Stretching zero-point energy of SbF₂

Consider the 2 bonds of SbF₂, leaving out all other motion: 1 and 2 are Sb–F (1.921 Å, a = 1.74 Å⁻¹). With Δrᵢ a bond's extension and aᵢ its Morse parameter, let xᵢ = aᵢΔrᵢ ∈ ℝ, pᵢ = −i∂/∂xᵢ and yᵢ = 1 − exp(−xᵢ). Wilson's kinetic matrix and B3LYP/def2-TZVPP force constants, rounded and without couplings under 0.4%, give symmetric matrices g and f. In cm⁻¹, H = p·gp + y·fy, with

p·gp = 3.11(p₁² + p₂²) − 0.079p₁p₂,
y·fy = 30100(y₁² + y₂²) + 2300y₁y₂.

Bound its lowest eigenvalue E. All claims are about this model, not about experiment.

Bounds, including any figure marked "at least" or "at most", are rounded outwards (lower ones down, upper ones up); within lower bounds, ε and d·η/2 are rounded up, and the bonds' energies down, while the full N is shrunk slightly. The percentages below come from the printed numbers.

Uncoupled, each bond would be a Morse oscillator with energy √(gᵢᵢfᵢᵢ) − gᵢᵢ/4, in all 2·305.1816 = 610.3632. Since |2gᵢⱼpᵢpⱼ| ≤ ε(gᵢᵢpᵢ² + gⱼⱼpⱼ²) for ε = |gᵢⱼ|/√(gᵢᵢgⱼⱼ), and likewise for f, paying for the cross terms leaves the shares (0.987, 0.987) of the gᵢᵢ and (0.961, 0.961) of the fᵢᵢ. So E ≥ 2·297.21 = 594.42, and with one quantum in bond 1 the next level is at least 1184.23.

Completing a square with any vector field F(x) gives p·gp ≥ div F − F·g⁻¹F. Take F = N(y − η) for a matrix N with diagonal d, so that div F = Σdᵢ(1 − yᵢ), and put η = f⁻¹d/2. What remains is a quadratic form, and

E ≥ tr N − d·η/2 whenever f − Nᵀg⁻¹N ⪰ 0.

For N = diag(301.9, 301.9) that matrix has the pivots 789, 21.7, and E ≥ 603.8 − 1.46. The choice N = √(gf) makes the matrix vanish. Its trace is half the sum of the harmonic frequencies 603.9, 619.5, which before their rounding is at least 611.72000. It has d = (305.86, 305.86) and η = (0.00489, 0.00489), whose unrounded values give d·η/2 ≤ 1.49681. A rounded version that passes the test exactly is N = [305.85, 3.9; 3.9, 305.85], which gives 610.203.

From above, take the product of exp(−bᵢ(1 − mᵢ)xᵢ + bᵢyᵢ), with b = (98.38, 98.38) and means ⟨y⟩ = m = (0.0049, 0.0049). Its energy is 304.463 (kinetic) + 304.457 (variances) + 1.501 (m·fm). Ritz's method multiplies it by polynomials in y. Each distance below is to the best opposite bound, 610.223546 or 610.223547, relative to the anharmonic correction 1.49681.

method | bound | distance | time
N diagonal | ≥ 602.34 | 527% | 20 ms
N full (4 entries) | ≥ 610.22319 | 0.024% | <1 ms
degree 0 (1 function) | ≤ 610.43 | 14% | 10 ms
degree 2 (6 functions) | ≤ 610.22431 | 0.051% | 10 ms
degree 4 (15 functions) | ≤ 610.223548 | 0.00013% | 20 ms
degree 6 (28 functions) | ≤ 610.223547 | 6.7×10⁻⁵% | 10 ms

Temple's inequality, with the variance 1.580×10⁻⁶ at degree 6 and the next level's bound 1184.23, gives E ≥ 610.223546. That beats the full N. So 610.223546 ≤ E ≤ 610.223547 for SbF₂, and the uncoupled value is too high by at least 0.13.

Relative to the diagonal, bonds 1 and 2 are coupled by −0.013 in g and 0.038 in f, and their y's have correlation −0.025 in the Ritz state. Ignoring it costs at most 7.9 from below (N diagonal) and at most 0.21 from above (a product).

Gaps and ratios use the printed bounds unless stated. Intermediate decimals and uncertified values are each rounded from full precision. The final lower bound is from Temple's inequality. The rounded N that is printed proves less.